Free energy of the Blume–Capel model on the kagome lattice with two types of bond

The infinite kagome lattice has sites A, B and C in each cell (x,y). With a bare letter meaning cell 0, the bonds of type 1 are the translates of A–B, A–B(−1,0), A–C, A–C(0,−1) and B–C; those of type 2 are the translates of B–C(1,−1). Each site has a spin σ = +1, 0 or −1. The Boltzmann weight has a factor (1/2)^(σᵢσⱼ) for each bond of type 1, (5/6)^(σᵢσⱼ) for each bond of type 2 and (1/4)^(σᵢ²) for each site. Z sums these weights on a box of N sites with free boundaries. Bound p = lim (ln Z)/N, which is −βf per site.

Bounds are rounded outwards (lower ones down, upper ones up). Gaps and percentages come from the printed numbers.

Give the states +, 0, − independent probabilities (1/6, 2/3, 1/6) on every site. By Gibbs–Bogoliubov, p is at least any state's entropy plus its mean log weight, here 0.86756 + (1/3) ln(1/4), so p ≥ 0.4054.

Order the sites by y, then x, then letter, and write the weight as a product of one factor W per site, which depends on that site and on a few earlier ones, its shield. Summing over the last site turns its W into a number R(shield), and so on backwards, so each site multiplies Z by between min R and max R. Moving a positive factor from some sites in one W to their translates in another leaves p unchanged, and can make R more even. Each site is numbered 0, and its shield 1, 2, … is the first k of its list.
A: B(−1,0), C(0,−1), C(1,−1), C(−1,0), C(2,−1), C(−2,0), C(3,−1)
B: A, C(1,−1), C(2,−1), C(−1,0), C(3,−1), C(−2,0), C(4,−1)
C: B, A, C(−1,0), C(−2,0), C(1,−1), C(2,−1), C(−3,0)
Shield states are listed up to reversing all spins.

With nothing moved, only the sites that interact with site 0 matter.
A: W = (1/2)^(σ₀σ₁ + σ₀σ₂) · (1/4)^(σ₀²), so R(++) = 1/16 + 2 = 33/16, R(+0) = R(0+) = 1/8 + 1 + 1/2 = 13/8, R(+−) = R(00) = 2×1/4 + 1 = 3/2.
B: W = (1/2)^(σ₀σ₁) · (5/6)^(σ₀σ₂) · (1/4)^(σ₀²), so R(++) = 5/48 + 1 + 3/5 = 409/240, R(+0) = 1/8 + 1 + 1/2 = 13/8, R(+−) = 3/20 + 1 + 5/12 = 47/30, R(0+) = 5/24 + 1 + 3/10 = 181/120, R(00) = 2×1/4 + 1 = 3/2.
C: W = (1/2)^(σ₀σ₁ + σ₀σ₂) · (1/4)^(σ₀²), so R(++) = 1/16 + 2 = 33/16, R(+0) = R(0+) = 1/8 + 1 + 1/2 = 13/8, R(+−) = R(00) = 2×1/4 + 1 = 3/2.
Hence 3/2 × 3/2 × 3/2 ≤ e^(3p) ≤ 33/16 × 409/240 × 33/16, and 0.405 ≤ p ≤ 0.661.

At k = 2, move factors from 1 of A to 0 of B; 2 of A to 0 of C; 1 of B to 0 of A; 2 of C to 0 of A; 1 of C to 0 of B; 1,2 of A to 0,2 of B and 1,2 of C to 0,1 of B.
A: W = (1/2)^(σ₀σ₁ + σ₀σ₂) · (1/4)^(σ₀²) · (56/61)^(σ₁² + σ₂²) · (58/55)^(σ₀²) · (25/23)^(σ₀²) · (16/19)^(σ₁σ₂), so R(++) = 0.05084 + 0.70971 + 0.81351 ≈ 1.5741, R(+0) = R(0+) = 0.13154 + 0.91803 + 0.52615 ≈ 1.5757, R(+−) = 2×0.2868 + 1.0008 = 1.5744, R(00) = 2×0.28656 + 1 ≈ 1.5731.
B: W = (1/2)^(σ₀σ₁) · (5/6)^(σ₀σ₂) · (1/4)^(σ₀²) · (61/56)^(σ₀²) · (55/58)^(σ₁²) · (25/23)^(σ₀²) · (19/16)^(σ₀σ₂) · (13/11)^(σ₀σ₁), so R(++) = 0.1641 + 0.9483 + 0.4800 = 1.5924, R(+0) = 0.1659 + 0.9483 + 0.4750 = 1.5892, R(+−) = 0.1676 + 0.9483 + 0.4701 = 1.5860, R(0+) = 0.2929 + 1 + 0.2991 = 1.5920, R(00) = 2×0.2960 + 1 = 1.5920.
C: W = (1/2)^(σ₀σ₁ + σ₀σ₂) · (1/4)^(σ₀²) · (61/56)^(σ₀²) · (23/25)^(σ₁² + σ₂²) · (11/13)^(σ₁σ₂), so R(++) = 0.0488 + 0.7162 + 0.7801 = 1.5451, R(+0) = R(0+) = 0.12527 + 0.92000 + 0.50107 ≈ 1.5463, R(+−) = 2×0.2724 + 1.0003 = 1.5451, R(00) = 2×0.2723 + 1 = 1.5446.
Hence, rounding outwards, 1.5731 × 1.5859 × 1.5446 ≤ e^(3p) ≤ 1.5758 × 1.5925 × 1.5464, and 0.4496 ≤ p ≤ 0.4520.

Next, arbitrary moved factors are optimized for each side separately, the lower one by a local search. The upper bound is then the Markov entropy decomposition, which replaces the entropy per site by that of a site given its shield. Gaps are relative to Δ = p − 0.1744, the gain over uniformly random states, which is 0.277 at the midpoint of the best bounds.
k | shield states | p ≥ | p ≤ | gap/Δ | time
2 | 15 | 0.45091 | 0.45146 | 0.20% | 0.1 s
3 | 42 | 0.451161 | 0.451219 | 0.021% | 0.1 s
4 | 123 | 0.451175 | 0.451207 | 0.012% | 0.2 s
5 | 366 | 0.4511901 | 0.4511930 | 0.0010% | 0.4 s
6 | 1,095 | 0.4511909 | 0.4511922 | 0.00047% | 2 s
7 | 3,282 | 0.45119150 | 0.45119165 | 5.4×10⁻⁵% | 10 s

Adding C(2,−1) for A, C(3,−1) for B and C(1,−1) for C at k = 5 divides the gap by 11, while adding C(−1,0) for A, C(−1,0) for B and C(−2,0) for C at k = 4 removes 45% of it. The Bethe approximation, 0.4588, lies 2.7% of Δ above the best upper bound. At k = 5, the upper bound is 0.661 with nothing moved, 0.5148 with one-site factors, 0.4511938 with pairs and 0.4511930 with triples, as with all factors.

The local distribution that attains the k = 7 upper bound has, uncertified, ⟨σᵢσⱼ⟩ = −0.084 on type 1, ⟨σᵢσⱼ⟩ = −0.002 on type 2 and ⟨σᵢ²⟩ = 0.391, against 0, 0 and 0.333 in the product state. With the weight (1/4)^(σᵢ²) changed to w^(σᵢ²), the bounds on p are these.
w | product state ≥ | k = 5 ≥ | k = 5 ≤
1/10 | 0.182 | 0.19418312 | 0.19418395
1/6 | 0.287 | 0.3140324 | 0.3140359
1/5 | 0.336 | 0.3705790 | 0.3705833
1/4 | 0.405 | 0.4511901 | 0.4511930
1/3 | 0.510 | 0.574932 | 0.574945
2/5 | 0.587 | 0.665284 | 0.665323
3/5 | 0.788 | 0.89888 | 0.89908